Borromean windows of ABCD and its parts, in soft-core wells

Particles move in the three-dimensional continuum at zero total momentum, with H = Σkᵢpᵢ² + gΣxᵢⱼ v(rᵢⱼ), p = −i∇ and v(r) = 2 exp(−(r/0.5)²) − exp(−r²). Here k = ħ²/2m is 1 for A, 1/10 for B, 1 for C and 1/3 for D, and x is 1 for AB, 1.3 for AC, 1.2 for AD, 0.5 for BC, 0.2 for BD and 0 for CD. For ABC, ABD, ACD, BCD and ABCD, numbered as written, bound the critical g above which H has negative spectrum. Which can be bound while none of their parts is?

Bounds are rounded outwards (lower ones down, upper ones up), which can only narrow a proved window. The table's ratios come from the printed bounds, and are also rounded outwards.

Counting nodes at zero energy shows that p² + gv first binds at g₀ ∈ [4.1876, 4.1877]. So a pair binds at g₀(kᵢ + kⱼ)/x, which is in [4.606, 4.607] for AB, [6.442, 6.443] for AC, [4.652, 4.653] for AD, [9.212, 9.213] for BC and [9.073, 9.074] for BD.
If the kinetic energy T is at least Σaᵢⱼpᵢⱼ², with each pᵢⱼ conjugate to rᵢⱼ, then H ≥ 0 for g ≤ g₀ min(a/x). The naive shares (kᵢ + kⱼ)/(number of bodies − 1) drop each pair's overall motion, and Hall and Post's (kᵢ + kⱼ)(mᵢ + mⱼ)/Σm do not. Better still, take a simplex with squared edges Dᵢⱼ, put (Dⱼₗ − Dᵢₗ)/2Dᵢⱼ of each spectator's pₗ into pᵢⱼ, match T whenever pᵢ = −pⱼ and the rest vanish, and tune D until a is nearly proportional to x. Shares and their equations are exact rationals, used unrounded, and decimals of a/x are rounded down. In the other direction, a trial state has negative energy above g = ⟨T⟩/⟨−Σxv⟩.

ABC. For AB, AC and BC, the naive a/x = (11/20, 10/13, 11/10) gives 2.303, and Hall and Post's (1.008, 10/39, 2.016) gives only 1.073. Edges D₁₂ = 18, D₁₃ = 37 and D₂₃ = 30 give p₁₂ = (p₁ − p₂)/2 − (7/36)p₃, p₁₃ = (p₁ − p₃)/2 + (6/37)p₂ and p₂₃ = (p₂ − p₃)/2 + (19/60)p₁. Matching needs
a₁₂ + 0.1141 a₁₃ + 0.0336 a₂₃ ≈ 1.1
0.4823 a₁₂ + a₁₃ + 0.6669 a₂₃ ≈ 2
0.0934 a₁₂ + 0.4385 a₁₃ + a₂₃ ≈ 1.1
so T ≈ 0.9438 p₁₂² + 1.230 p₁₃² + 0.4728 p₂₃². Now a/x ≥ (0.9437, 0.9458, 0.9455), and nothing binds up to 3.951.

ABD. For AB, AD and BD, the naive a/x = (11/20, 5/9, 13/12) gives 2.303, and Hall and Post's (0.8642, 0.3174, 2.011) gives only 1.329. Edges D₁₂ = 51, D₁₃ = 60 and D₂₃ = 44 give p₁₂ = (p₁ − p₂)/2 − (8/51)p₃, p₁₃ = (p₁ − p₃)/2 − (7/120)p₂ and p₂₃ = (p₂ − p₃)/2 + (9/88)p₁. Matching needs
a₁₂ + 0.3117 a₁₃ + 0.1582 a₂₃ ≈ 1.1
0.4315 a₁₂ + a₁₃ + 0.3627 a₂₃ ≈ 1.333
0.1177 a₁₂ + 0.1951 a₁₃ + a₂₃ ≈ 0.4333
so T ≈ 0.7825 p₁₂² + 0.9384 p₁₃² + 0.1582 p₂₃². Now a/x ≥ (0.7824, 0.7819, 0.7907), and nothing binds up to 3.274.

ACD. For AC and AD, the naive a/x = (10/13, 5/9) gives 2.326, and Hall and Post's (8/13, 8/9) gives 2.576. Edges D₁₂ = 225, D₁₃ = 32 and D₂₃ = 215 give p₁₂ = (p₁ − p₂)/2 + (61/150)p₃, p₁₃ = (p₁ − p₃)/2 − (5/32)p₂ and p₂₃ = (p₂ − p₃)/2 − (193/430)p₁. Matching needs
a₁₂ + 0.4307 a₁₃ + 0.9003 a₂₃ ≈ 2
0.0087 a₁₂ + a₁₃ + 0.0026 a₂₃ ≈ 1.333
0.8220 a₁₂ + 0.1182 a₁₃ + a₂₃ ≈ 1.333
so T ≈ 1.428 p₁₂² + 1.321 p₁₃² + 0.003036 p₂₃². Now a/x ≥ (1.098, 1.100), and nothing binds up to 4.597.

BCD. For BC and BD, the naive a/x = (11/10, 13/12) gives 4.536, and Hall and Post's (1.728, 2.011) gives 7.236. Edges D₁₂ = 64, D₁₃ = 13 and D₂₃ = 73 give p₁₂ = (p₁ − p₂)/2 + (15/32)p₃, p₁₃ = (p₁ − p₃)/2 + (9/26)p₂ and p₂₃ = (p₂ − p₃)/2 − (51/146)p₁. Matching needs
a₁₂ + 0.0237 a₁₃ + 0.7213 a₂₃ ≈ 1.1
0.00098 a₁₂ + a₁₃ + 0.0227 a₂₃ ≈ 0.4333
0.9385 a₁₂ + 0.7160 a₁₃ + a₂₃ ≈ 1.333
so T ≈ 1.087 p₁₂² + 0.4322 p₁₃² + 0.003627 p₂₃². Now a/x ≥ (2.174, 2.160), and nothing binds up to 9.045.

ABCD. For AB, AC, AD, BC and BD, the naive a/x = (11/30, 20/39, 10/27, 11/15, 13/18) gives 1.535, and Hall and Post's (0.8066, 8/39, 8/27, 1.613, 1.877) gives only 0.858. Edges D₁₂ = 113, D₁₃ = 446, D₁₄ = 136, D₂₃ = 391, D₂₄ = 100 and D₃₄ = 439 give p₁₂ = (p₁ − p₂)/2 − (55/226)p₃ − (18/113)p₄, p₁₃ = (p₁ − p₃)/2 + (139/446)p₂ + (303/892)p₄, p₁₄ = (p₁ − p₄)/2 − (13/272)p₂ − (7/272)p₃, p₂₃ = (p₂ − p₃)/2 + (333/782)p₁ + (339/782)p₄, p₂₄ = (p₂ − p₄)/2 + (23/200)p₁ + (6/25)p₃ and p₃₄ = (p₃ − p₄)/2 − (155/439)p₁ − (291/878)p₂. Matching needs
a₁₂ + 0.0355 a₁₃ + 0.3001 a₁₄ + 0.0055 a₂₃ + 0.1482 a₂₄ + 0.00047 a₃₄ ≈ 1.1
0.5526 a₁₂ + a₁₃ + 0.2764 a₁₄ + 0.8572 a₂₃ + (1/64) a₂₄ + 0.7277 a₃₄ ≈ 2
0.4347 a₁₂ + 0.0257 a₁₃ + a₁₄ + (5.9×10⁻⁵) a₂₃ + 0.3782 a₂₄ + 0.0216 a₃₄ ≈ 1.333
0.0659 a₁₂ + 0.6588 a₁₃ + 0.00049 a₁₄ + a₂₃ + 0.0676 a₂₄ + 0.6913 a₃₄ ≈ 1.1
0.1161 a₁₂ + 0.00079 a₁₃ + 0.2045 a₁₄ + 0.0044 a₂₃ + a₂₄ + 0.0284 a₃₄ ≈ 0.4333
0.0071 a₁₂ + 0.7051 a₁₃ + 0.2249 a₁₄ + 0.8714 a₂₃ + 0.5476 a₂₄ + a₃₄ ≈ 1.333
so T ≈ 0.7648 p₁₂² + 0.9886 p₁₃² + 0.9169 p₁₄² + 0.3832 p₂₃² + 0.1544 p₂₄² + 0.006168 p₃₄². Now a/x ≥ (0.7647, 0.7604, 0.7641, 0.7664, 0.7720), and nothing binds up to 3.184.

Sums of correlated Gaussians (their number and time in brackets) give upper bounds. A cluster also has negative spectrum once any part of it does, which gives the better upper bound 4.607 for ABC (from AB), 4.653 for ACD (from AD) and 9.074 for BCD (from BD). The last column is the critical g relative to the g at which one of the cluster's pairs first binds, so it is at most 1.
cluster | critical g ≥ | ≤, small basis | ≤, large basis | ratio
ABC | 3.951 | 4.770 (8, 0.1 s) | 4.651 (32, 0.6 s) | [0.857, 1.000]
ABD | 3.274 | 3.956 (8, 0.1 s) | 3.896 (32, 0.5 s) | [0.710, 0.846]
ACD | 4.597 | 4.797 (8, 0.08 s) | 4.661 (32, 0.9 s) | [0.987, 1.000]
BCD | 9.045 | 9.268 (8, 0.2 s) | 9.095 (32, 0.9 s) | [0.996, 1.000]
ABCD | 3.184 | 3.978 (10, 0.2 s) | 3.895 (48, 3.2 s) | [0.691, 0.846]
For ABC no window below the pair's 4.606 is proved. ABD is bound with no bound part for 3.896 < g ≤ 4.606. For ACD no window below the pair's 4.652 is proved. For BCD no window below the pair's 9.073 is proved. ABCD has negative spectrum before any pair does, but ABD is only excluded up to 3.274, so which of them binds first is undecided.